Is there a gap in a qubit chain with the moves 010 ↔ 100 and 011 ↔ 110?

Each site of an infinite chain has the states |0⟩, |1⟩, and H = Σhᵢ, where hᵢ acts on 3 consecutive sites as P₁ + P₂ + (1/2)P₃, with orthogonal projectors on
P₁: 2|010⟩ − |100⟩
P₂: 3|011⟩ − |110⟩
P₃: |111⟩
Bound Δ, the infimum of the positive spectrum over all finite defects and domain walls between zero-energy states.

All bounds are rounded outwards (lower ones down, upper ones up). The percentage width comes from the printed bounds, as does the percentage after “at least”, which is rounded down.

The moves conserve the count N(1). Up to period 3, the repeating pattern on which no term acts is 0.

Upper bounds. H maps a finite defect in such patterns only to other shapes and positions of it, and any positive level among these is at least Δ (z is the Bloch phase per step, tried at ±1). A search of hundreds of defects for low levels gave this example:
- …000 1 000… only hops, in steps of 1. On it 5H = 5 − 2z − 2z⁻¹. At z = 1 this is 1/5.

On 4 sites, h₁+h₂ splits the strings on which it acts into connected classes:
0010 0100 1000: [[4,−2,0], [−2,5,−2], [0,−2,1]]/5, eigenvalues 0, 3/5, 7/5
0011 0110 1010 1100: [[9,−3,0,0], [−3,10,0,−3], [0,0,8,−4], [0,−3,−4,3]]/10, characteristic polynomial x(x − 1)(100x² − 200x + 89), eigenvalues 0, (10 − √11)/10, 1, (10 + √11)/10
0101 1001: [[4,−2], [−2,1]]/5, eigenvalues 0, 1
0111 1101: [[14,−3], [−3,1]]/10, characteristic polynomial 20x² − 30x + 1, eigenvalues (15 − √205)/20, (15 + √205)/20
1011 1110: [[9,−3], [−3,6]]/10, characteristic polynomial 20x² − 30x + 9, eigenvalues (15 − 3√5)/20, (15 + 3√5)/20
1111: 1

On 5 sites, h₁+h₂+h₃ has these classes:
00010 00100 01000 10000: [[4,−2,0,0], [−2,5,−2,0], [0,−2,5,−2], [0,0,−2,1]]/5, characteristic polynomial x(x − 1)(25x² − 50x + 17), eigenvalues 0, (5 − 2√2)/5, 1, (5 + 2√2)/5
00011 00110 01010 01100 10010 10100 11000: [[9,−3,0,0,0,0,0], [−3,10,0,−3,0,0,0], [0,0,16,−4,−4,0,0], [0,−3,−4,12,0,0,−3], [0,0,−4,0,10,−4,0], [0,0,0,0,−4,10,−4], [0,0,0,−3,0,−4,3]]/10, eigenvalues 0.000375, 0.575, 0.640, 0.942, …
00101 01001 10001: [[4,−2,0], [−2,5,−2], [0,−2,1]]/5, eigenvalues 0, 3/5, 7/5
00111 01101 10101 11001: [[14,−3,0,0], [−3,10,0,−3], [0,0,8,−4], [0,−3,−4,3]]/10, characteristic polynomial 1000x⁴ − 3500x³ + 3940x² − 1435x + 4, eigenvalues 0.00281, 0.827, 1.09, 1.58
01011 01110 10011 10110 11010 11100: [[17,−3,−4,0,0,0], [−3,15,0,0,−3,0], [−4,0,11,−3,0,0], [0,0,−3,10,0,−3], [0,−3,0,0,9,−4], [0,0,0,−3,−4,8]]/10, eigenvalues 0.312, 0.711, 0.964, 1.40, …
01111 11011 11110: [[19,−3,0], [−3,10,−3], [0,−3,11]]/10, eigenvalues 7/10, 13/10, 2
10111 11101: [[14,−3], [−3,6]]/10, eigenvalues 1/2, 3/2
11111: 3/2

A short certificate, checked exactly, is M = 0.2{h₁,h₂} + 0.4{h₂,h₃} + 0.4{h₃,h₄} − 0.05{h₁,h₃} + 1.05{h₂,h₄} + {h₁,h₄} + ΣᵢΣ_P aᵢ(P) g(P) Pᵢ ≥ 0, where h = Σg(P) P:
projector | g | a₁, a₂, a₃, a₄ | g − Σa
P₁ | 1 | 0.1, 0.23, 0.3, 0.19 | 0.18
P₂ | 1 | 0.05, 0.4, 0.2, 0.17 | 0.18
P₃ | 1/2 | 0.1, 0.2, −0.1, 0.12 | 0.18
The anticommutators have total weight 1 at each distance up to 3, as in H², and farther terms commute and have products ≥ 0. So the translates of M add up to at most H² − 0.18H, and Δ ≥ 0.18.

Lower bounds. Let εₘ be the least nonzero level of m consecutive terms with open ends. Terms more than 2 apart commute, so their products are ≥ 0, and ‖h‖ ≤ 1. Squaring the block and adding its translates, as Knabe did, then gives Δ ≥ (mεₘ − 2²)/(m − 2), which no length below makes positive. More flexibly, a semidefinite program makes Σᵢⱼhᵢhⱼ/(m − |i − j|) − γΣhᵢ/m + Y⊗1 − 1⊗Y ≥ 0 on the block, where Y acts on the excited states of m − 1 terms, within each class of strings that they connect. Over all translates Y cancels and only distant products are missing, so H² ≥ γH and Δ ≥ γ.
m | largest matrix | εₘ ≥ | in the class of | unknowns in Y | γ | seconds
3 | 7 | 0.000374 | 00011 | 17 | fails (≈ −0.91) | 0.05
4 | 13 | 0.000469 | 000011 | 78 | 0.199999 | 0.09
5 | 24 | 0.000487 | 0000011 | – | not run | 0.02
6 | 46 | 0.000489 | 00000011 | – | not run | 0.03
7 | 86 | 0.000490 | 000000111 | – | not run | 0.04
8 | 166 | 0.000490 | 0000000111 | – | not run | 0.1
9 | 314 | 0.000490 | 00000000011 | – | not run | 0.3

What mattered at m = 4. Each version of that inequality is limited by a worst block state (uncertified), whose products at distance 0, 1, … add up to about the best γ, in units of its energy. With Y = 0 it has 41, 10, 41, 8% of its energy on successive terms, whereas Y forces equal shares.
version | % of its energy in the leading parts of h | products by distance | γ
Y = 0 | P₁: 90, P₂: 10 | 1.000, −0.137, −1.784, 0.016 | none
no products beyond distance 2 | P₁: 100 | 1.000, −0.800, ≈0 | 0.199999
full | P₁: 100 | 1.000, −0.800, ≈0, ≈0 | 0.199999

So 0.199999 ≤ Δ ≤ 1/5, a width of under 0.001% of the upper bound. The level ε₉ ≤ 0.000491, with 38, 12, 39, 9, 2, <1, ≈0, ≈0, ≈0% of its energy on successive terms (averaged over its degenerate states), lies at least 99% below Δ: the ends put it inside the bulk gap.